The Lipkin–Meshkov–Glick model with 20 fermions: bounds from sums of squares

20 fermions occupy two 20-fold levels a distance 8 apart, in the multiplet of largest quasi-spin. They have the pair-scattering term −(S₊² + S₋²)/2, an exchange term −0.5 (S_x² + S_y²) and a one-body mixing −5 S_x. On the 21 states of S = 10, with [S_x, S_y] = iS_z,
H = −1.5 S_x² + 0.5 S_y² − 5 S_x + 8 S_z.
Bound the lowest eigenvalue E.

Bounds are rounded outwards (lower ones down, upper ones up). Gaps and percentages come from the printed numbers, unless stated otherwise.

A coherent state along the unit vector n has ⟨S_x²⟩ = 95 n_x² + 5, so ⟨H⟩ = −142.5 n_x² + 47.5 n_y² − 50 n_x + 80 n_z − 5. At n = (√0.9424, 0, −0.24), E ≤ −207.030. At the unrounded minimum the curvatures of ⟨H⟩/S are 32.04 and 43.15, so harmonic fluctuations would lower its −207.0315 by (√43.15 − √32.04)²/4, to −207.2378 (uncertified). With m the projection on the unrounded best n, the states m = 9 and 8 lie 37.6 and 71.9 above m = 10, and |⟨10|H|8⟩| ≈ 4.03. Mixing m ≥ 8 gives E ≤ −207.2569 and m ≥ 6 gives E ≤ −207.2600.

Berezin–Lieb. H is an integral over coherent-state projectors, which resolve the identity, of a function found by S_x → 11 n_x and S_x² → 11·11.5 n_x² − 5.5. So E is at least that function's minimum on the sphere. The function is −189.75 n_x² + 63.25 n_y² − 55 n_x + 88 n_z + 5.5. Adding 217.58 (n² − 1) and completing squares, E ≥ 5.5 − 217.58 − 27.5²/27.83 − 44²/217.58 ≥ −248.152.

Real squares. Adding 1.744 times the Casimir S_x² + S_y² + S_z² = 110 gives H + 191.84 = 0.244 S_x² + 2.244 S_y² + 1.744 S_z² − 5 S_x + 8 S_z. Completing each square, E ≥ −191.84 − 2.5²/0.244 − 4²/1.744 ≥ −226.630. Equality would need the sharp values S_x ≈ 10.2, S_y = 0 and S_z ≈ −2.29, against ΔS_y ΔS_z ≥ |⟨S_x⟩|/2 ≈ 5.1.

Complex squares are positive too, and bring in the commutators:
A = 0.1603 S_x − 0.0451 iS_y − 1.55585, A†A = 0.02569609 S_x² + 0.00203401 S_y² − 0.49880551 S_x + 0.00722953 S_z + 2.4206692225,
B = 1.6603 S_z − 1.8883 iS_y + 3.97745, B†B = 3.56567689 S_y² + 2.75659609 S_z² − 3.13514449 S_x + 13.20752047 S_z + 15.8201085025.
With 1.6603 times the Casimir,
H + 182.633 = 0.1603 S_x² + 2.1603 S_y² + 1.6603 S_z² − 5 S_x + 8 S_z = A†A/0.1603 + B†B/1.6603 + r S_y² − 1.55585²/0.1603 − 3.97745²/1.6603,
where r = 2.1603 − 0.0451²/0.1603 − 1.8883²/1.6603 ≈ 1.2×10⁻⁶ > 0. So E ≥ −182.633 − 1.55585²/0.1603 − 3.97745²/1.6603 ≥ −207.2624.

Diagonalization gives E ≤ −207.260076, which is about 0.229 below the best coherent state's −207.0315. Gaps are shares of that 0.229. The ground state's unrounded moments give ⟨A†A/0.1603⟩ ≈ 0.0022, ⟨B†B/1.6603⟩ ≈ 4.1×10⁻⁵ and ⟨r S_y²⟩ ≈ 5.2×10⁻⁶. The harmonic estimate is too high by 9.7%. The best sums of squares of polynomials of degree d in the spin give these bounds, beside the (uncertified) moments of their dual solutions. Each row has its own certificate, which isn't printed, so d = 1 can beat the rounded squares above.
d | operators | E ≥ | gap | ⟨S_x²⟩ | ⟨S_y²⟩ | ⟨S_z²⟩ | ⟨S_x⟩ | ⟨S_z⟩ | time
1 | 4 | −207.262326 | 0.98% | 94.48 | 4.27 | 11.26 | 9.70 | −2.40 | 30 ms
2 | 9 | −207.260078 | 0.00087% | 94.48 | 4.27 | 11.25 | 9.70 | −2.40 | 70 ms
exact | – | −207.260077 | – | 94.48 | 4.27 | 11.25 | 9.70 | −2.40 | –

For other spins, with the linear terms multiplied by S/10, the energy, that scale and each method's gap are below. The row S = 10 uses the figures above, and the others unrounded ones.
S | E ≤ | scale | Berezin–Lieb | real squares | d = 1 | d = 2
5/2 | −12.639 | 0.0774 | 14868% | 6156% | 1471% | 2.7%
5 | −51.367 | 0.124 | 17183% | 7769% | 1.0% | ≤0.01%
10 | −207.260 | 0.229 | 17857% | 8458% | 0.98% | 0.00087%
20 | −832.737 | 0.441 | 18152% | 8807% | 0.60% | ≤0.01%
40 | −3338.446 | 0.867 | 18263% | 8970% | 0.32% | ≤0.01%